Two equal rooms joined by three doors

The hard box 0 < x < 16, 0 < y < 6 has a thin hard wall at x = 8, open for 0 < y < 1, 2 < y < 3 and 4 < y < 5. Bound the lowest levels of the continuum −∇².

Bounds, including those on the lowest level's shift, are rounded outwards (lower ones down, upper ones up). Gaps and the shift come from the printed numbers.

Without the wall, the first levels are 73π²/2304 = 0.3127 and 25π²/576 = 0.4283682. With the doors shut, the first is 25π²/576 = 0.4283682. At energy E, the mode sin qy with q = mπ/6 has κ = √(q² − E), and with unit value at the wall and zero at both ends, its slope drops there by D = 2κ coth 8κ.

Weinstein's method lowers the levels by relaxing ψ = 0 on the wall to the single condition ∫gψ dy = 0. Take g = 5 on (1, 1.25), 4 on (1.25, 1.75), 11 on (1.75, 2), 12 on (3, 3.25), 6 on (3.25, 3.75), 10 on (3.75, 4), 7 on (5, 5.25) and 1 on (5.25, 6), so that G = ∫g sin qy dy = [5 cos(q) − cos(5q/4) + 7 cos(7q/4) − 11 cos(2q) + 12 cos(3q) − 6 cos(13q/4) + 4 cos(15q/4) − 10 cos(4q) + 7 cos(5q) − 6 cos(21q/4) − cos(6q)]/q. At E = 0.419:

m | κ | D | G | G²/D ≤
1 | 0.380584i | −7.829 | 13.429 | −23.03
2 | 0.8232 | 1.646 | 0.147 | 0.02
3 | 1.431 | 2.862 | −0.248 | 0.03
4 | 1.992 | 3.984 | 2.439 | 1.50
5 | 2.5367 | 5.073 | −0.011 | 0.01
6 | 3.074 | 6.148 | −9.240 | 13.89
7 | 3.6076 | 7.215 | 0.145 | 0.01
8 | 4.1385 | 8.277 | 4.178 | 2.11
9 | 4.6677 | 9.335 | −0.015 | 0.01
10 | 5.196 | 10.39 | 0.840 | 0.07

The later terms add at most 5.36, for a total of at most −0.02. A negative total means that the constraint removes the one level below E, so λ₁ ≥ 0.419. From above, let ψ solve −∇²ψ = Eψ in each room. Across the doors it is piecewise linear, with 0 at the ends and 1 at 0.5, 6 at 2.5 and 4 at 4.5. Its transform is F = [4 sin(q/2) − 2 sin(q) − 12 sin(2q) + 24 sin(5q/2) − 12 sin(3q) − 8 sin(4q) + 16 sin(9q/2) − 8 sin(5q)]/q². At E = 0.423:

m | κ | D | F | F²D ≤
1 | 0.3858035i | −13.973 | 4.4161 | −272.5
2 | 0.8207 | 1.641 | −0.244 | 0.1
3 | 1.430 | 2.860 | −0.336 | 0.4
4 | 1.991 | 3.982 | −1.974 | 15.6
5 | 2.536 | 5.072 | −0.134 | 0.1
6 | 3.0735 | 6.147 | 4.458 | 122.2
7 | 3.607 | 7.214 | −0.116 | 0.1
8 | 4.138 | 8.276 | −1.481 | 18.2
9 | 4.6673 | 9.335 | −0.217 | 0.5
10 | 5.195 | 10.39 | −0.136 | 0.2

The later terms add at most 95.5, for a total of at most −19.6. This has the sign of ∫|∇ψ|² − Eψ², so λ₁ ≤ 0.423. With several functions of each kind the sums become matrices, whose negative eigenvalues count the levels. The first row below starts afresh, with a constant g on each piece of wall and a single hat function in each door, and later rows subdivide these, most finely near the wall's tips. Levels that the first row already fixes to within 0.05% are left out.

functions g, ψ | λ₁ | λ₃ | λ₅ | λ₁'s gap/shift | time
3, 3 | 0.4172 to 0.4226 | 0.846 to 0.868 | 1.235 to 1.245 | 65% | 0.2 s
11, 8 | 0.4190 to 0.4213 | 0.8534 to 0.8620 | 1.240 to 1.244 | 28% | 0.2 s
22, 19 | 0.41979 to 0.42033 | 0.8563 to 0.8585 | 1.241 to 1.243 | 6.5% | 0.4 s
49, 46 | 0.420029 to 0.420071 | 0.8572 to 0.8575 | 1.241 to 1.243 | 0.51% | 0.9 s

The shift of λ₁ from the shut room is 0.008297 to 0.008340, and the table divides by the first. This shift is also the splitting from the lowest odd state, since that ignores the doors.